Bounds on the magnetization of the ionic Hubbard model on the dimerized chain at n = 1

Spin-½ electrons move on an infinite one-dimensional lattice with sites A and B in each cell. Each cell's bonds, with the far end's cell offset in brackets, are of two types:
  α (strong): A–B, with t = 1
  β (weak): B–A(1), with t = 0.8
Each site has two bonds.

  H = −Σ_bonds t T_ij + Σ_sites [(U/2) q_i² + ε q_i],

with T_ij = Σ_σ (c†_iσ c_jσ + h.c.) and q_i = n_i − 1. Here U = 12; ε = 1 on A; ε = −1 on B. There is n = 1 electron per site. Let m be twice the total Sᶻ per site, and e(m) the lowest energy per site at that m. How large can m be in a ground state, with and without a field term −b m?

Bounds are rounded outwards (lower ones down, upper ones up), the lines' intercepts down and trial values Φ up. Percentages come from the printed numbers, and the percentage of saturation is rounded up.

Lower bounds come from Anderson's argument. In a symmetry-averaged state equivalent terms have equal means, so one cell of H − μ Σ q_i − 2bSᶻ has the same mean as any cluster operator h with the same total coefficient for each type of term. That mean is at least the lowest level of h over all particle numbers. The coefficients are optimized on the sites A0 B0 A1 B1, and then on A0 B0 A1 B1 A2 B2 A3, there with T_ij and S_i·S_j allowed on further pairs (S_i the spin at i), in 12 s a point. Sites are named by position, so B1 is site B of cell 1. Upper bounds are from matrix-product states of bond dimension up to 56. The gap between the two is given relative to the energy 0.2013 that the lowest trial state gains over uncorrelated sites, filled at random so as to minimize just the on-site terms. These have energy 0.

At m = 1/4, with sites numbered from 1 as listed, the coefficients on four sites, at μ = 0 and b = 0.153, round to
  h = −0.5 T_12 − 0.5 T_34 − 0.8 T_23 + 0.103 q_1² + 5.897 q_3² + 5.898 q_2² + 0.102 q_4² + 0.028 q_1 + 0.972 q_3 − 0.972 q_2 − 0.028 q_4 − 0.095 Sᶻ_1 − 0.211 Sᶻ_3 − 0.211 Sᶻ_2 − 0.095 Sᶻ_4.
With 0, 1, 2, … electrons the lowest levels are about 12.00, 4.70, −0.10, −0.34, −0.447, −0.34, −0.10, 4.70, 12.00. The proved minimum gives e ≥ [−0.4473 + 0.153 × 0.5]/2 = −0.1854. A separate certificate, not shown, has less rounded coefficients, and its own minimum over all particle numbers gives −0.1853.

At m = 3/4, the coefficients on four sites, at μ = 0 and b = 0.279, round to
  h = −0.5 T_12 − 0.5 T_34 − 0.8 T_23 + 0.082 q_1² + 5.918 q_3² + 5.918 q_2² + 0.082 q_4² + 0.039 q_1 + 0.961 q_3 − 0.961 q_2 − 0.039 q_4 − 0.168 Sᶻ_1 − 0.39 Sᶻ_3 − 0.389 Sᶻ_2 − 0.169 Sᶻ_4.
The levels are about 12.00, 4.60, −0.31, −0.47, −0.558, −0.47, −0.31, 4.60, 12.00. The proved minimum gives e ≥ [−0.5584 + 0.279 × 1.5]/2 ≥ −0.0700.

The table's other lower bounds, including all those on 7 sites, come from separate certificates that are not shown. Unless stated otherwise, what follows uses the better lower bound in each row. Full polarization is m = 1. Each certificate holds at every m, as a line of slope b below e(m).
m | lower bound, 4 sites | lower bound, 7 sites | upper bound | gap | the better bound's line
0 | −0.2160 | −0.2022 | −0.2013 | 0.45% | −0.2022
1/4 | −0.1853 | −0.1777 | −0.1746 | 1.5% | −0.2145 + 0.147m
1/3 | −0.1718 | −0.1644 | −0.1615 | 1.4% | −0.2214 + 0.171m
1/2 | −0.1397 | −0.1308 | −0.1285 | 1.1% | −0.2463 + 0.231m
2/3 | −0.0932 | −0.0905 | −0.0890 | 0.75% | −0.2579 + 0.251m
3/4 | −0.0700 | −0.0687 | −0.0675 | 0.60% | −0.2742 + 0.274m
The fully polarized state is a single product state, with e(1) = 0 exactly.

Without a field, no line may lie above a trial energy at the ground state's m. Here the state with m = 0 reaches −0.2013, so m ≤ (−0.2013 + 0.2145)/0.147 ≤ 0.09. That is 9% of saturation at most. By convexity and spin reversal e(0) is the minimum, so full polarization costs at least 0.0000 + 0.2013 = 0.2013 and at most 0.0000 + 0.2022 = 0.2022 per site. To beat the state with m = 3/4, saturation needs b ≥ (0.0000 + 0.0675)/0.25 ≥ 0.270.

In a field, m minimizes e − bm. A line a + sm and a trial value Φ of e − bm then require a + (s − b)m ≤ Φ.
  At b = 0.06 the state with m = 0 reaches −0.2013, so m ≤ (−0.2013 + 0.2145)/(0.147 − 0.06) ≤ 0.16.
  At b = 0.1 the state with m = 0 reaches −0.2013, so m ≤ (−0.2013 + 0.2145)/(0.147 − 0.1) ≤ 0.29.
  At b = 0.16 the state with m = 1/3 reaches −0.2148, so m ≥ (−0.2148 + 0.2022)/(0 − 0.16) ≥ 0.07 and m ≤ (−0.2148 + 0.2463)/(0.231 − 0.16) ≤ 0.45.
  At b = 0.22 the state with m = 1/2 reaches −0.2385, so m ≥ (−0.2385 + 0.2214)/(0.171 − 0.22) ≥ 0.34 and m ≤ (−0.2385 + 0.2579)/(0.251 − 0.22) ≤ 0.63.

Convexity also brackets the field that holds a given m between chords:
  m = 1/4: b ≥ (−0.1777 + 0.2013)/0.25 ≥ 0.09 and b ≤ (−0.1615 + 0.1777)/(1/12) ≤ 0.20
  m = 1/3: b ≥ (−0.1644 + 0.1746)/(1/12) ≥ 0.12 and b ≤ (−0.1285 + 0.1644)/(1/6) ≤ 0.22
  m = 1/2: b ≥ (−0.1308 + 0.1615)/(1/6) ≥ 0.18 and b ≤ (−0.0890 + 0.1308)/(1/6) ≤ 0.26
  m = 2/3: b ≥ (−0.0905 + 0.1285)/(1/6) ≥ 0.22 and b ≤ (0.0000 + 0.0905)/(1/3) ≤ 0.28
  m = 3/4: b ≥ (−0.0687 + 0.0890)/(1/12) ≥ 0.24 and b ≤ (0.0000 + 0.0687)/0.25 ≤ 0.28